O(8) quantum rotors on the body-centred cubic lattice

Each site of the infinite body-centred cubic lattice has a unit vector n with 8 components, whose squared angular momentum L² has levels l(l + 6). A site has 8 neighbours.
H = ½ Σ L_i² − 3 Σ_⟨ij⟩ n_i·n_j.
Bound the ground-state energy per site, e.

Bounds are rounded outwards (lower ones down, upper ones up). Gaps come from the printed bounds.

Write the coupling as −12n·γn, where the matrix γ has 1/8 on bonds. Then −1 ≤ γ ≤ 1, and dropping L² gives e ≥ −12. Next give each bond the share |γ_ij| of its ends' kinetic energy. Its ground state is rotation invariant, and there it is |γ_ij| times the pendulum L² − 24 cos θ, with cos θ = n_i·n_j, which is tridiagonal on the zonal harmonics C_l, since cos θ C_l = ((l + 6)C_(l+1) + l C_(l−1))/(2l + 6). Its off-diagonal entries are negative, so putting any positive numbers in place of the C_l bounds it by the least ratio of a row's value to its C_l. Successive ratios C_l/C_(l−1) = 0.316, 0.241, 0.189, 0.154, 0.163, 1, 1, … give at least −7.584. The shares add up to ½ per site, so e ≥ −3.792.

Completing a square gives L_i² ≥ div F_i − F_i² for any tangent field F_i. For a matrix B = b(γ), let F_i be the part of (Bn)_i tangent to the sphere, and s = n_i·(Bn)_i. Then L_i² ≥ 7(B_ii − s) + s² − (Bn)_i², and s² − 7s ≥ −49/4. What is left of H is a quadratic form in unit vectors, which its extreme eigenvalue bounds, so
e ≥ (7/2) tr b − 49/8 − ½ max(b² + 24γ),
with the trace taken per site and the maximum over −1 ≤ γ ≤ 1. Closed walks give tr γ² = 8/8² = 1/8, tr γ⁴ = 216/8⁴ and tr γ⁶ = 8000/8⁶, while tr γ = tr γ³ = tr γ⁵ = 0.
b = 4.8 − 2.5γ has tr b = 4.8 and b² + 24γ = 23.04 + 6.25γ² ≤ 29.29, so e ≥ −3.970.
b = 4.98 − 2.62γ − 1.39γ² has tr b = 4.80625 and b² + 24γ = 24.8004 − 2.0952γ − 6.98γ² + 7.2836γ³ + 1.9321γ⁴ ≤ 24.941, so e ≥ −1.774.
b = 4.94 − 2.43γ − 1.15γ² − 0.73γ³ has tr b = 4.79625 and b² + 24γ = 24.4036 − 0.0084γ − 5.4571γ² − 1.6234γ³ + 4.8703γ⁴ + 1.679γ⁵ + 0.5329γ⁶ ≤ 24.404, so e ≥ −1.541.
The spherical model's b = √(24 − 24γ) has tr b ≥ 4.80576 by Gauss quadrature, so e ≥ −1.305, which is the spin-wave energy less 49/8.

From above, independent rotors with |ψ|² = exp(κ cos θ) have ⟨cos θ⟩ = m(κ) = I₄(κ)/I₃(κ) and energy (7/8)κm − 12m². At κ = 5.4, m = 0.5188 and e ≤ −0.778. The bound from a Jastrow state, |ψ|² = exp(−0.22 × potential energy), is only −0.472. Let |ψ|² be the distribution of the directions of Gaussian vectors, each component with covariance R = (24 + 0.72 − 24γ)^(−1/2), plus 0.04 in every entry. Their correlation ρ ≥ 0.22992 across bonds gives ⟨n_i·n_j⟩ = (1225π/4096)ρ ₂F₁(½, ½; 5; ρ²) ≥ 0.21660. The kinetic energy is ⅛ of the Fisher information under rotations, which forgetting the lengths can't raise. So it is at most 7(R_ii (R⁻¹)_ii − 1) ≤ 1.7501, and e ≤ 1.7501 − 12 × 0.21660 ≤ −0.849.

The table collects the lower bounds, by the degree of b. Gaps to −0.849 are relative to the best trial state's |e|, 0.849.
method | e ≥ | gap | seconds
single bonds | −3.792 | 347% | –
degree 1 | −3.970 | 368% | 0.005
degree 2 | −1.774 | 109% | 0.008
degree 3 | −1.541 | 82% | 0.009
degree 5 | −1.373 | 62% | 0.02
degree 8 | −1.321 | 56% | 0.07
square root | −1.305 | 54% | 0.1
So −1.305 ≤ e ≤ −0.849. Second-order perturbation theory gives −(4 × 9)/56 ≈ −0.643, above a trial state. Spin waves give −12 + 7/2 × 4.806 ≈ 4.82, above a trial state.

With the coupling scaled, and the better lower bound's gap relative to the size of the upper bound:
factor | e ≥ (bonds) | e ≥ (square root) | e ≤ | state | gap
1/8 | −0.07980 | −0.01154 | −0.00995 | Jastrow | 16%
1/4 | −0.3122 | −0.0467 | −0.0388 | Jastrow | 20%
1/2 | −1.154 | −0.197 | −0.148 | Gaussian | 33%
2 | −10.87 | −6.34 | −5.57 | product | 14%
4 | −27.84 | −20.49 | −19.47 | product | 5.2%
16 | −147.72 | −130.85 | −129.13 | product | 1.3%